38 + 4 unequal charges on the sphere S⁵ with the inverse-cube repulsion 1/r³

42 classical particles lie on the unit sphere in ℝ⁶: 38 of kind A with charge q = 1 and 4 of kind B with charge q = 3. A pair at chord distance r has the energy qq′ times 1/r³. Enclose the lowest total energy E₀.

Bounds are rounded outwards (lower ones down, upper ones up). Unless stated otherwise, gaps come from the printed bounds, and shares of the gap are rounded so that they add up.

With t = x·y = 1 − r²/2, two unit charges have f(t) = 1/(2 − 2t)^(3/2). The zonal polynomials of S⁵ are P₁ = t, P₂ = (6t² − 1)/5, P₃ = (8t³ − 3t)/5, P₄ = (80t⁴ − 48t² + 3)/35, … By the addition theorem, Σ_ij z_i z_j P_k(t_ij) ≥ 0 for any weights z.

First take z = q. Then any h = Σ c_k P_k ≤ f with c₁, c₂, … ≥ 0 gives E₀ ≥ [2500c₀ − 74h(1)]/2, as Σq = 50 and Σq² = 74. That is the Delsarte–Yudin problem for M = 1250/37 ≈ 33.784 equal particles. If their low multipoles vanished, a particle's partners would have Σ t^j = M⟨t^j⟩ − 1, with the uniform average ⟨t^j⟩, that is −1, 4.6306, −1, 1.1115, −1, … The best h of degree m touches f at the nodes t of their Gauss or Radau rule, with weights w, and proves 37 Σ w f. The table uses the unrounded t and w.
m | t (w) | f(t) | lower bound
1 | −0.031 (32.78) | 0.3380 | 409
2 | −1 (4.26), 0.114 (28.53) | 0.1250, 0.4241 | 467.3
3 | −0.473 (13.68), 0.286 (19.1) | 0.1977, 0.5866 | 514.7
4 | −1 (0.56), −0.404 (14.6), 0.310 (17.63) | 0.1250, 0.2126, 0.6162 | 519.2

A single h touches f at the same t for all pairs, whatever their charges. Instead give pairs of the kinds a and b their own h_ab = c_ab + Σ G_k[a, b] P_k ≤ f. If the matrices G_k are positive semidefinite, each multipole term T_k = ½ Σ_ij q_i q_j G_k[a_i, a_j] P_k(t_ij) is nonnegative, and E is a constant plus Σ_pairs qq′(f − h_ab) + Σ T_k. A certificate of degree 4, checked in interval arithmetic, is
h_AA = 0.51669 + 0.9427 P₁ + 1.0064 P₂ + 0.7491 P₃ + 0.2937 P₄
h_AB = 0.48829 + 0.8046 P₁ + 0.7407 P₂ + 0.4283 P₃ + 0.0917 P₄
h_BB = 0.45982 + 0.6868 P₁ + 0.5452 P₂ + 0.2449 P₃ + 0.0287 P₄
The G_k pass an exact positivity test, with determinants 6.5×10⁻⁵, 5.3×10⁻⁵, 1.4×10⁻⁵, 2.0×10⁻⁵. The constant is qq′c_ab for each pair, less ½q² Σ_k G_k[a, a] for each particle:
E₀ ≥ 703 × 0.51669 + 456 × 0.48829 + 54 × 0.45982 − 19 × 2.9919 − 18 × 1.5056 = 526.77669.

Semidefinite programs give the best certificates. The middle columns are the dual optimum's nearest shell with at least 0.05 partners, as t (partners), and are uncertified.
degree | A around A | A around B | B around B | lower bound | seconds
1 | −0.012 (37) | −0.052 (38) | −0.093 (3) | 410 | 0.05
2 | 0.145 (31.44) | 0.078 (35.25) | 0.006 (1.99) | 468.4 | 0.07
4 | 0.391 (16.76) | 0.227 (25.93) | 0.056 (1.17) | 526.86 | 0.1
5 | 0.39 (17.19) | 0.257 (20.39) | 0.088 (3) | 528.21 | 0.1
9 | 0.39 (17.19) | 0.257 (20.35) | 0.089 (3) | 528.23 | 0.3
16 | 0.39 (17.19) | 0.257 (20.35) | 0.089 (3) | 528.23 | 0.5

The best of 800 numerical descents has its nearest pairs in these ranges (up to four in a row).
pairs | t (partners) | energy of all such pairs
A around A | 0.51 to 0.19 (17.53), 0.08 (0.16), −0.03 to −0.45 (17.21), −0.51 to −0.59 (1.21) | 330.55444
A around B | 0.33 to 0.23 (17.25), 0.1 to 0.02 (1.75), −0.25 to −0.29 (3), −0.37 to −0.55 (15) | 177.26623
B around B | 0.16 (1.5), 0.08 (1.5) | 23.16944
So 528.23 ≤ E₀ ≤ 531.00. Relative to the correlation energy (the 292.7 saved over random positions), the gap is 4.0% with a single h of degree 4, and with matrices 41% at degree 1, 21% at 2, 1.4% at 4, 0.95% at 5, 0.95% at 9 and 0.95% at 16.

From unrounded values, the last gap comes from f − h on AA pairs (31%), T₅ (19%), f − h on AB pairs (18%), T₄ (15%) and other terms, each no larger (17% in all). In the degree-16 certificate, the top eigenvectors of G₁, G₂, …, times the charges, weight a B 2.51, 2.09, 1.53, 0.66, −0.59 times as much as an A, against the charge ratio 3.